A lower bound from overlapping impurity models for a C₁₉H₁₁ cation with one pentagon and four hexagons in the Hubbard model

The neutral parent is C₁₉H₁₁, with the SMILES [CH]1c2cccc3c4ccccc4c4cccc1c4c23. Its 19 carbons, numbered in that order, have one π orbital each, and the 23 bonds are 1–2–…–19, 1–17, 2–19, 6–19, 7–12 and 13–18. The Hamiltonian is H = −t Σ hᵢⱼ + U Σ nᵢ↑nᵢ↓, where hᵢⱼ = Σσ (c†ᵢσ cⱼσ + h.c.) hops along a bond. Here t = 1 and U = 3, so energies are in units of t.

We bound E₀, the lowest energy of this finite lattice model with 18 π electrons, by writing H as small impurity models plus free electrons.

Bounds are rounded outwards (lower ones down, upper ones up). Gaps and their percentages come from the printed numbers.

The Hückel levels are −2.614, −2.111, −1.970, −1.503, −1.332, −1.286, −0.879, −0.868, −0.684, −0.150, 0.684, 0.737, 1.126, 1.286, 1.347, 1.553, 1.970, 2.163 and 2.532, so 18 free electrons close a shell below a gap of 0.534. The best determinant found, which breaks spin symmetry with |n↑ − n↓| up to 0.57, gives −13.981 and a matrix-product state of bond dimension 320 gives E₀ ≤ −16.193. The difference, 2.212, serves as the correlation energy.

Let P be the spin-summed density matrix of free electrons at a temperature τ. For τ = 0.7, the best of seven tried for single atoms, the chemical potential is −0.17 and the occupations, each rounded from its full value, are 1.94, 1.88, 1.86, 1.74, 1.68, 1.66, 1.47, 1.46, 1.35, 0.99, 0.46, 0.43, 0.27, 0.22, 0.21, 0.16, 0.09, 0.07 and 0.04. In P, atom i is tied to just one other orbital, its bath fᵢ ∝ Σ Pᵢⱼcⱼ over j ≠ i. Since 3n↑n↓ = 1.5(n − 1)² + 1.5(n − 1), we take from H, for each atom, the two-orbital piece 1.5(nᵢ − 1)² − vΣσ(c†ᵢσfᵢσ + h.c.) + a(nᵢ − 1) + b(Σσ f†ᵢσfᵢσ − 1), with fᵢ normalized. What remains has no interaction, and the lowest energies of all the parts add up to a lower bound, although the fᵢ overlap. A piece's lowest energy is taken over all electron numbers. Below, fᵢ is row i of 100P, rounded and without its smallest entries, for the first of the equivalent atoms; v, a and b are tuned; and the slack is the piece's mean in the symmetry-averaged trial state less its bound.

atoms | fᵢ ∝ | v | a | b | energy ≥ | slack
1 | 45c₂ + 45c₁₇ − 4c₄ − 4c₆ − 4c₁₃ − 4c₁₅ − 3c₁₈ − 3c₁₉ + 2c₃ + 2c₁₆ | 0.46 | 0.64 | 0.29 | −0.4514 | 0.140
2, 17 | 46c₃ + 45c₁ + 42c₁₉ − 9c₅ − 5c₁₆ − 4c₁₃ − 3c₁₈ − 2c₇ − 2c₁₇ | 0.62 | 0.55 | 0.42 | −0.7011 | 0.116
3, 16 | 50c₄ + 46c₂ − 9c₆ − 5c₁₇ − 4c₁₈ + 2c₁ + 2c₅ + 2c₁₉ | 0.51 | 0.6 | 0.32 | −0.5241 | 0.105
4, 15 | 50c₃ + 50c₅ − 9c₁₉ − 4c₁ − 4c₇ + 2c₁₃ | 0.54 | 0.63 | 0.37 | −0.5722 | 0.085
5, 14 | 50c₄ + 46c₆ − 9c₂ − 5c₈ − 4c₁₂ − 3c₁₈ + 2c₃ + 2c₇ | 0.51 | 0.63 | 0.33 | −0.5253 | 0.100
6, 13 | 46c₅ + 43c₁₉ + 42c₇ − 9c₃ − 7c₁₃ − 4c₁ − 4c₉ − 4c₁₇ − 3c₁₁ + 2c₈ + 2c₁₅ | 0.58 | 0.65 | 0.39 | −0.6387 | 0.114
7, 12 | 46c₈ + 43c₁₂ + 42c₆ − 9c₁₀ − 7c₁₈ − 4c₄ − 4c₁₄ − 2c₂ + 2c₅ | 0.68 | 0.54 | 0.34 | −0.8076 | 0.113
8, 11 | 50c₉ + 46c₇ − 10c₁₁ − 5c₅ − 4c₁₉ − 3c₁₃ + 2c₆ + 2c₁₀ | 0.51 | 0.61 | 0.3 | −0.5259 | 0.097
9, 10 | 50c₈ + 50c₁₀ − 9c₁₂ − 4c₆ + 2c₁₁ + 2c₁₈ | 0.55 | 0.59 | 0.38 | −0.5860 | 0.083
18, 19 | 43c₁₃ + 43c₁₉ + 42c₁₇ − 9c₁₅ − 7c₇ − 4c₃ − 4c₁₁ − 3c₁ − 3c₂ − 3c₅ + 2c₉ + 2c₁₆ | 0.58 | 0.6 | 0.41 | −0.6353 | 0.123

The 19 pieces add up to at least −11.4838. H's one-body matrix less theirs has eigenvalues e = −2.348, −1.787, −1.773, −1.343, −1.224, −1.118, −0.873, −0.798, −0.787, −0.785, −0.784, −0.782, −0.780, −0.775, −0.689, −0.652, −0.523, −0.333 and −0.094, and the remainder is Σ e(n − 1) over those orbitals, plus (U/2)(18 − 19) = −1.5. With 18 electrons Σ e(n − 1) is at least −5.855, so E₀ ≥ −1.5 − 5.855 − 11.4838 = −18.8388. The 19 pieces' slacks add up to 2.012, which is 76% of the 2.6458 between this and the upper bound. The pieces take so much hopping that the gap at the Fermi level shrinks from 0.534 to almost nothing in the remainder.

With P unrounded, τ sets how far the baths reach. A piece can also be a bond with its baths (orthogonalized to it and each other), any one-body terms and tuned shares of U. Each bound is found and verified in about 0.2 s for atoms and 1.1 s for bonds, and gaps are shares of the correlation energy.

τ | neighbours' share of Σ Pᵢⱼ², i ≠ j | E₀ ≥ from 19 atoms | gap | E₀ ≥ from 23 bonds | gap
0.1 | 84% | −20.209 | 182% | −18.342 | 97%
0.2 | 88% | −19.719 | 159% | −18.110 | 87%
0.3 | 91% | −19.342 | 142% | −17.930 | 79%
0.5 | 95% | −19.010 | 127% | −17.658 | 66%
0.7 | 97% | −18.856 | 120% | −17.534 | 61%
1 | 99% | −18.921 | 123% | −17.504 | 59%
2 | 99.9% | −19.278 | 139% | −17.738 | 70%

Without baths, the bounds and gaps are −26.487 (465%) for atoms, −23.733 (341%) for bonds, −20.463 (193%) for triples and −18.631 (110%) for connected sets of four. At best, −17.504 ≤ E₀ ≤ −16.193. At other U, the best of those temperatures give:

U | best determinant | E₀ ≤ | τ | E₀ ≥ from atoms | gap | τ | E₀ ≥ from bonds | gap
1 | −22.194 | −22.468 | 0.3 | −23.097 | 230% | 0.1 | −22.734 | 97%
2 | −17.906 | −19.037 | 0.5 | −20.720 | 149% | 0.5 | −19.905 | 77%
4 | −11.342 | −13.920 | 1 | −17.375 | 134% | 1 | −15.567 | 64%
8 | −6.660 | −8.967 | 2 | −13.651 | 203% | 2 | −11.373 | 104%